A lower bound worked in full for H₂NSH with N–H at 1.7 Å, (4e, 4o)

The model geometry is Cs, with these bond lengths in Å: N–S 1.70; N–H1, N–H2 1.01; S–H3 1.35. Angles: H1–N–S 113°, H3–S–N 98°. Dihedral: H1–N–S–H3 116°. From there N–H1 and N–H2 are set to 1.7 Å, the pieces moving rigidly. H is the Coulomb Hamiltonian of 4 electrons in the 4 natural orbitals of a ¹A′ CASSCF/cc-pVDZ solution, with 11 inner orbitals (9 a′, 2 a″) kept full.

Orbitals (Cs labels; main atomic weights):
1 (a′): σ(N–H); N 2p 58%, H1/H2 1s 38%
2 (a″): σ(N–H); H1/H2 1s 50%, N 2p 47%
3 (a′): σ*(N–H); H1/H2 1s 58%, N 2p 32%
4 (a″): σ*(N–H); H1/H2 1s 49%, N 2p 48%

With E_pq = Σ_σ a†_pσ a_qσ, and leaving out the constant energy of the nuclei and inner orbitals, H = Σ h_pq E_pq + ½ Σ (pq|rs)(E_pq E_rs − δ_qr E_ps). The integrals below, rounded to whole millihartrees (mEh), define this finite model, whose lower bounds say nothing about the continuum. Those not related to them by permutation symmetry are zero.
h₁₁ = −1658, h₂₂ = −1593, h₃₃ = −1404, h₄₄ = −1375, h₁₃ = −253, h₂₄ = 232
(11|11) = 457, (22|22) = 418, (33|33) = 450, (44|44) = 471, (11|22) = 411, (11|33) = 439, (11|44) = 430, (22|33) = 409, (22|44) = 432, (33|44) = 431
(12|12) = 73, (13|13) = 134, (14|14) = 48, (23|23) = 76, (24|24) = 136, (34|34) = 95
(11|13) = 98, (11|24) = −72, (12|14) = 34, (12|23) = −53, (12|34) = −79, (13|22) = 43, (13|24) = −114, (13|33) = 65, (13|44) = 68, (14|23) = −59, (14|34) = −45, (22|24) = −54, (23|34) = 65, (24|33) = −37, (24|44) = −85

Enclose its lowest singlet energy E by a trial state and a certificate short enough to check.

Energy bounds are rounded outwards (lower ones down, upper ones up), and floors on eigenvalues and the certificate's constant are rounded down. Gaps come from the printed energies.

The determinant Φ with occupations |2200⟩ has E₀ = 2h₁₁ + 2h₂₂ + (11|11) + (22|22) + 4(11|22) − 2(12|12) = −4129. These orthogonal functions have its spin:
E₃₁E₄₂Φ, with squared norm 4 and coupling to Φ 4(13|24) − 2(14|23) = −338
E₃₂²Φ/2, with coupling to Φ (23|23) = 76, lies −2h₂₂ + 2h₃₃ − (22|22) + (33|33) − 4(11|22) + 4(11|33) + 2(12|12) − 2(13|13) = 400 above it
E₃₁²Φ/2, with coupling to Φ (13|13) = 134
E₄₂²Φ/2, with coupling to Φ (24|24) = 136
E₃₁²E₄₂²Φ/4, with coupling to Φ 0
On Φ and these, H − E₀ has the lower triangle [0; −338, 3100; 76, 276, 400; 134, −298, 73, 487; 136, −298, 95, 0, 615; 0, −338, 48, 136, 134, 1026]. The coefficients 1, 0.09, −0.16, −0.18, −0.15, 0.07 give E ≤ −4129 − 97.2643/1.1178 ≤ −4216.01. Full CI, which is numerically exact, gives E ≤ −4256.517, so the correlation energy E₀ − E is 127.517 mEh.

On 4 electrons, H is a sum over pairs of K = (h + h′)/3 + v, where h and h′ act on the pair's two electrons and v is their repulsion. A singlet has on average 3 singlet and 3 triplet pairs. Each costs at least K's lowest eigenvalue for its spin (the D condition). The normalized pair 11 has 2×(−1658)/3 + 457 = −648.3, and 12 has (−1658 − 1593)/3 + 411 ± 73. Here are K's blocks, as rounded lower triangles, each with a floor on its eigenvalues that was proved by exact elimination.
Singlet 11, 13, 22, 24, 33, 44: [−648.3; 19.3, −447.7; 73.0, −75.0, −644.0; 48.1, −138.0, 33.0, −421.3; 134.0, −27.3, 76.0, 91.9, −486.0; 48.0, −63.6, 136.0, −10.8, 95.0, −445.7] ≥ −757.6
Singlet 12, 14, 23, 34: [−599.7; 39.3, −533.0; −94.3, −193.0, −514.0; −173.0, −61.3, 105.3, −400.3] ≥ −732.6
Triplet 12, 14, 23, 34: [−745.7; −28.7, −629.0; −11.7, 35.0, −666.0; −55.0, 28.7, 24.7, −590.3] ≥ −765.9
Triplet 13, 24: [−715.7; −20.0, −693.3] ≥ −727.5
So E ≥ −3×757.6 − 3×765.9 = −4570.5, a gap of 246% of the correlation energy.

Holes give the Q condition. The full shell has the Fock elements F₁₁ = −1658 + 457 + 2×411 − 73 + 2×439 − 134 + 2×430 − 48 = 1104, F₂₂ = −1593 + 418 + 2×411 − 73 + 2×409 − 76 + 2×432 − 136 = 1044, F₃₃ = −1404 + 450 + 2×439 − 134 + 2×409 − 76 + 2×431 − 95 = 1299, F₄₄ = −1375 + 471 + 2×430 − 48 + 2×432 − 136 + 2×431 − 95 = 1403, F₁₃ = 230 and F₂₄ = −224, and the energy tr(h + F) = −1180. Its 4 holes have −F for h and the same repulsion, and form 3 singlet and 3 triplet pairs.
Singlet 11, 13, 22, 24, 33, 44: [−279.0; 30.2, −228.0; 73.0, −75.0, −278.0; 48.1, −138.0, 29.2, −247.7; 134.0, −16.5, 76.0, 91.9, −416.0; 48.0, −63.6, 136.0, −14.6, 95.0, −464.3] ≥ −582.5
Singlet 12, 14, 23, 34: [−232.0; 36.7, −357.7; −86.7, −193.0, −296.0; −173.0, −53.7, 102.7, −374.7] ≥ −527.9
Triplet 12, 14, 23, 34: [−378.0; −31.3, −453.7; −19.3, 35.0, −448.0; −55.0, 36.3, 27.3, −564.7] ≥ −587.1
Triplet 13, 24: [−496.0; −20.0, −519.7] ≥ −531.1
So E ≥ −1180 − 3×582.5 − 3×587.1 = −4688.8, a gap of 339%.

Subtracting squares first does better. Let γ_pq = ⟨E_pq⟩ and Γ_pq,rs = Σ_στ ⟨a†_pσ a†_qτ a_sτ a_rσ⟩ = Γ_qp,sr = Γ_rs,pq in a real state, so that ⟨H⟩ = Σ h_pq γ_pq + ½ Σ (pr|qs) Γ_pq,rs. ‖B‖² is ⟨B†B⟩ summed over any spin components, P†_pq = a†_p↑a†_q↓ + a†_q↑a†_p↓ (one term if p = q), and T†_pq creates a normalized triplet pair.
s₁ = ‖P†₂₂ + 0.77P†₁₁ + 0.33P†₃₃ + 0.3P†₄₄‖² = 1.7918 − 0.5929γ₁₁ − γ₂₂ − 0.1089γ₃₃ − 0.09γ₄₄ + 0.29645Γ₁₁,₁₁ + 0.5Γ₂₂,₂₂ + 0.05445Γ₃₃,₃₃ + 0.045Γ₄₄,₄₄ + 0.77Γ₁₁,₂₂ + 0.2541Γ₁₁,₃₃ + 0.231Γ₁₁,₄₄ + 0.33Γ₂₂,₃₃ + 0.3Γ₂₂,₄₄ + 0.099Γ₃₃,₄₄
s₂ = ‖P†₁₂ − 0.92P†₂₃ + 0.56P†₁₄ − 0.36P†₃₄‖² = 4.5792 − 1.3136γ₁₁ − 1.8464γ₂₂ − 0.976γ₃₃ − 0.4432γ₄₄ + 2.2432γ₁₃ − 1.7824γ₂₄ + Γ₁₂,₁₂ + Γ₁₂,₂₁ + 0.3136Γ₁₄,₁₄ + 0.3136Γ₁₄,₄₁ + 0.8464Γ₂₃,₂₃ + 0.8464Γ₂₃,₃₂ + 0.1296Γ₃₄,₃₄ + 0.1296Γ₃₄,₄₃ + 1.12Γ₁₂,₁₄ − 1.84Γ₁₂,₂₃ − 1.84Γ₁₂,₃₂ − 0.72Γ₁₂,₃₄ + 1.12Γ₁₂,₄₁ − 0.72Γ₁₂,₄₃ − 1.0304Γ₁₄,₂₃ − 1.0304Γ₁₄,₃₂ − 0.4032Γ₁₄,₃₄ − 0.4032Γ₁₄,₄₃ + 0.6624Γ₂₃,₃₄ + 0.6624Γ₂₃,₄₃
s₃ = ‖E₁₃ − 0.89E₂₄ + 0.47E₃₁ − 0.4E₄₂‖² = 0.2209γ₁₁ + 0.16γ₂₂ + γ₃₃ + 0.7921γ₄₄ + 1.2209Γ₁₃,₃₁ + 0.9521Γ₂₄,₄₂ + 0.94Γ₁₁,₃₃ − 1.6366Γ₁₂,₃₄ − 2.156Γ₁₄,₃₂ + 0.712Γ₂₂,₄₄
s₄ = ‖P†₂₂ + 0.97P†₂₄ − 0.96P†₁₃ + 0.22P†₄₄‖² = 4.7734 − 0.9216γ₁₁ − 1.9409γ₂₂ − 0.9216γ₃₃ − 0.9893γ₄₄ − 2.3668γ₂₄ + 0.9216Γ₁₃,₁₃ + 0.9216Γ₁₃,₃₁ + 0.5Γ₂₂,₂₂ + 0.9409Γ₂₄,₂₄ + 0.9409Γ₂₄,₄₂ + 0.0242Γ₄₄,₄₄ − 1.92Γ₁₃,₂₂ − 1.8624Γ₁₃,₂₄ − 1.8624Γ₁₃,₄₂ − 0.4224Γ₁₃,₄₄ + 1.94Γ₂₂,₂₄ + 0.22Γ₂₂,₄₄ + 0.4268Γ₂₄,₄₄
s₅ = ‖E₁₄ + 0.39E₂₁ − 0.31E₁₂ − 0.15E₃₂‖² = 0.1521γ₁₁ + 0.1186γ₂₂ + γ₄₄ − 0.62γ₂₄ + 0.2482Γ₁₂,₂₁ + Γ₁₄,₄₁ + 0.0225Γ₂₃,₃₂ − 0.2418Γ₁₁,₂₂ + 0.78Γ₁₁,₂₄ + 0.093Γ₁₂,₂₃ − 0.62Γ₁₂,₄₁ − 0.3Γ₁₂,₄₃ − 0.117Γ₁₃,₂₂
s₆ = ‖T†₂₃ − T†₁₄ + 0.39T†₁₂‖² = 6.4563 − 1.72815γ₁₁ − 1.72815γ₂₂ − 1.5γ₃₃ − 1.5γ₄₄ + 1.17γ₁₃ + 1.17γ₂₄ + 0.07605Γ₁₂,₁₂ − 0.07605Γ₁₂,₂₁ + 0.5Γ₁₄,₁₄ − 0.5Γ₁₄,₄₁ + 0.5Γ₂₃,₂₃ − 0.5Γ₂₃,₃₂ − 0.39Γ₁₂,₁₄ + 0.39Γ₁₂,₂₃ − 0.39Γ₁₂,₃₂ + 0.39Γ₁₂,₄₁ − Γ₁₄,₂₃ + Γ₁₄,₃₂
s₇ = ‖P†₁₂ + 0.85P†₂₃ − 0.58P†₁₄ − 0.28P†₃₄‖² = 4.2746 − 1.3364γ₁₁ − 1.7225γ₂₂ − 0.8009γ₃₃ − 0.4148γ₄₄ − 2.0248γ₁₃ + 1.636γ₂₄ + Γ₁₂,₁₂ + Γ₁₂,₂₁ + 0.3364Γ₁₄,₁₄ + 0.3364Γ₁₄,₄₁ + 0.7225Γ₂₃,₂₃ + 0.7225Γ₂₃,₃₂ + 0.0784Γ₃₄,₃₄ + 0.0784Γ₃₄,₄₃ − 1.16Γ₁₂,₁₄ + 1.7Γ₁₂,₂₃ + 1.7Γ₁₂,₃₂ − 0.56Γ₁₂,₃₄ − 1.16Γ₁₂,₄₁ − 0.56Γ₁₂,₄₃ − 0.986Γ₁₄,₂₃ − 0.986Γ₁₄,₃₂ + 0.3248Γ₁₄,₃₄ + 0.3248Γ₁₄,₄₃ − 0.476Γ₂₃,₃₄ − 0.476Γ₂₃,₄₃
s₈ = ‖E₂₃ − 0.72E₁₄ + 0.16E₃₂ − 0.15E₄₁‖² = 0.0225γ₁₁ + 0.0256γ₂₂ + γ₃₃ + 0.5184γ₄₄ + 0.5409Γ₁₄,₄₁ + 1.0256Γ₂₃,₃₂ + 0.216Γ₁₁,₄₄ − 0.5304Γ₁₂,₄₃ − 1.488Γ₁₃,₄₂ + 0.32Γ₂₂,₃₃
s₉ = ‖P†₁₃ + 0.87P†₂₂ + 0.23P†₄₄ + 0.04P†₂₄‖² = 2.813 − γ₁₁ − 0.7585γ₂₂ − γ₃₃ − 0.0545γ₄₄ − 0.088γ₂₄ + Γ₁₃,₁₃ + Γ₁₃,₃₁ + 0.37845Γ₂₂,₂₂ + 0.0016Γ₂₄,₂₄ + 0.0016Γ₂₄,₄₂ + 0.02645Γ₄₄,₄₄ + 1.74Γ₁₃,₂₂ + 0.08Γ₁₃,₂₄ + 0.08Γ₁₃,₄₂ + 0.46Γ₁₃,₄₄ + 0.0696Γ₂₂,₂₄ + 0.2001Γ₂₂,₄₄ + 0.0184Γ₂₄,₄₄

In ⟨H⟩ − 90.7s₁ − 57.6s₂ − 79.7s₃ − 36s₄ − 34s₅ − 35s₆ − 6s₇ − 19s₈ − s₉, these coefficients change:
constant: −1.7918×90.7 − 4.5792×57.6 − 4.7734×36 − 6.4563×35 − 4.2746×6 − 2.813×1 ≥ −852.56
γ₁₁: −1658 + 0.5929×90.7 + 1.3136×57.6 − 0.2209×79.7 + 0.9216×36 − 0.1521×34 + 1.72815×35 + 1.3364×6 − 0.0225×19 + 1 ≈ −1449.08
γ₂₂: −1593 + 90.7 + 1.8464×57.6 − 0.16×79.7 + 1.9409×36 − 0.1186×34 + 1.72815×35 + 1.7225×6 − 0.0256×19 + 0.7585×1 ≈ −1271.77
γ₃₃: −1404 + 0.1089×90.7 + 0.976×57.6 − 79.7 + 0.9216×36 + 1.5×35 + 0.8009×6 − 19 + 1 ≈ −1345.12
γ₄₄: −1375 + 0.09×90.7 + 0.4432×57.6 − 0.7921×79.7 + 0.9893×36 − 34 + 1.5×35 + 0.4148×6 − 0.5184×19 + 0.0545×1 ≈ −1357.63
γ₁₃: −506 − 2.2432×57.6 − 1.17×35 + 2.0248×6 ≈ −664.01
γ₂₄: 464 + 1.7824×57.6 + 2.3668×36 + 0.62×34 − 1.17×35 − 1.636×6 + 0.088×1 ≈ 622.27
Γ₁₁,₁₁: 228.5 − 0.29645×90.7 ≈ 201.61
Γ₁₂,₁₂: 411 − 57.6 − 0.07605×35 − 6 ≈ 344.74
Γ₁₂,₂₁: 73 − 57.6 − 0.2482×34 + 0.07605×35 − 6 ≈ 3.62
Γ₁₃,₁₃: 439 − 0.9216×36 − 1 ≈ 404.82
Γ₁₃,₃₁: 134 − 1.2209×79.7 − 0.9216×36 − 1 ≈ 2.52
Γ₁₄,₁₄: 430 − 0.3136×57.6 − 0.5×35 − 0.3364×6 ≈ 392.42
Γ₁₄,₄₁: 48 − 0.3136×57.6 − 34 + 0.5×35 − 0.3364×6 − 0.5409×19 ≈ 1.14
Γ₂₂,₂₂: 209 − 0.5×90.7 − 0.5×36 − 0.37845×1 ≈ 145.27
Γ₂₃,₂₃: 409 − 0.8464×57.6 − 0.5×35 − 0.7225×6 ≈ 338.41
Γ₂₃,₃₂: 76 − 0.8464×57.6 − 0.0225×34 + 0.5×35 − 0.7225×6 − 1.0256×19 ≈ 20.16
Γ₂₄,₂₄: 432 − 0.9409×36 − 0.0016×1 ≈ 398.13
Γ₂₄,₄₂: 136 − 0.9521×79.7 − 0.9409×36 − 0.0016×1 ≈ 26.24
Γ₃₃,₃₃: 225 − 0.05445×90.7 ≈ 220.06
Γ₃₄,₃₄: 431 − 0.1296×57.6 − 0.0784×6 ≈ 423.06
Γ₃₄,₄₃: 95 − 0.1296×57.6 − 0.0784×6 ≈ 87.06
Γ₄₄,₄₄: 235.5 − 0.045×90.7 − 0.0242×36 − 0.02645×1 ≈ 230.52
Γ₁₁,₂₂: 73 − 0.77×90.7 + 0.2418×34 ≈ 11.38
Γ₁₁,₂₄: 68 − 0.78×34 = 41.48
Γ₁₁,₃₃: 134 − 0.2541×90.7 − 0.94×79.7 ≈ 36.04
Γ₁₁,₄₄: 48 − 0.231×90.7 − 0.216×19 ≈ 22.94
Γ₁₂,₁₄: −144 − 1.12×57.6 + 0.39×35 + 1.16×6 ≈ −187.9
Γ₁₂,₂₃: −106 + 1.84×57.6 − 0.093×34 − 0.39×35 − 1.7×6 ≈ −27.03
Γ₁₂,₃₂: 86 + 1.84×57.6 + 0.39×35 − 1.7×6 ≈ 195.43
Γ₁₂,₃₄: −228 + 0.72×57.6 + 1.6366×79.7 + 0.56×6 ≈ −52.73
Γ₁₂,₄₁: 68 − 1.12×57.6 + 0.62×34 − 0.39×35 + 1.16×6 ≈ 17.88
Γ₁₂,₄₃: −118 + 0.72×57.6 + 0.3×34 + 0.56×6 + 0.5304×19 ≈ −52.89
Γ₁₃,₂₂: −106 + 1.92×36 + 0.117×34 − 1.74×1 ≈ −34.64
Γ₁₃,₂₄: −158 + 1.8624×36 − 0.08×1 ≈ −91.03
Γ₁₃,₄₂: −118 + 1.8624×36 + 1.488×19 − 0.08×1 ≈ −22.76
Γ₁₃,₄₄: −90 + 0.4224×36 − 0.46×1 ≈ −75.25
Γ₁₄,₂₃: −158 + 1.0304×57.6 + 35 + 0.986×6 ≈ −57.73
Γ₁₄,₃₂: −228 + 1.0304×57.6 + 2.156×79.7 − 35 + 0.986×6 ≈ −25.9
Γ₁₄,₃₄: 136 + 0.4032×57.6 − 0.3248×6 ≈ 157.28
Γ₁₄,₄₃: −90 + 0.4032×57.6 − 0.3248×6 ≈ −68.72
Γ₂₂,₂₄: −108 − 1.94×36 − 0.0696×1 ≈ −177.91
Γ₂₂,₃₃: 76 − 0.33×90.7 − 0.32×19 ≈ 39.99
Γ₂₂,₄₄: 136 − 0.3×90.7 − 0.712×79.7 − 0.22×36 − 0.2001×1 ≈ 43.92
Γ₂₃,₃₄: 130 − 0.6624×57.6 + 0.476×6 ≈ 94.7
Γ₂₃,₄₃: −74 − 0.6624×57.6 + 0.476×6 ≈ −109.3
Γ₂₄,₄₄: −170 − 0.4268×36 − 0.0184×1 ≈ −185.38
Γ₃₃,₄₄: 95 − 0.099×90.7 ≈ 86.02
Sharing each, unrounded, among its equal moments gives new integrals, and a new K.
Singlet 11, 13, 22, 24, 33, 44: [−562.83; −17.92, −524.06; 11.38, −24.50, −557.30; 29.33, −56.90, 20.87, −452.10; 36.04, −64.58, 39.99, 91.92, −456.63; 22.94, −53.21, 43.92, 15.59, 86.02, −444.05] ≥ −574.25
Singlet 12, 14, 23, 34: [−558.59; 18.70, −542.01; −26.47, −41.82, −513.72; −52.81, −66.39, 96.41, −390.79] ≥ −574.08
Triplet 12, 14, 23, 34: [−565.84; 0.82, −544.29; −0.56, −15.92, −554.04; 0.08, 2.33, −1.71, −564.92] ≥ −565.89
Triplet 13, 24: [−529.10; −34.14, −504.58] ≥ −553.12
So E ≥ −852.56 − 3×574.25 − 3×565.89 = −4272.98, a gap of 13%, and with the short trial state −4272.98 ≤ E ≤ −4216.01.

What each square buys, with the weights optimized afresh each time:
square | E ≥ with those up to it | E ≥ with all but it
s₁ | −4499 | −4384.4
s₂ | −4449.0 | −4419.7
s₃ | −4325.6 | −4427.0
s₄ | −4316.7 | −4322.5
s₅ | −4294.4 | −4301.2
s₆ | −4285.9 | −4290.4
s₇ | −4279.0 | −4283.8
s₈ | −4273.5 | −4279.0
s₉ | −4272.7 | −4273.5

A semidefinite program over all squares of aa, a†a† and a†a (DQG) certifies −4260.26 (a gap of 2.9%, in 0.07 s). Adding T1 and T2′, the sums of two squares of cubic operators whose three-electron terms cancel, gives −4256.647 (a gap of 0.10%, in 0.2 s).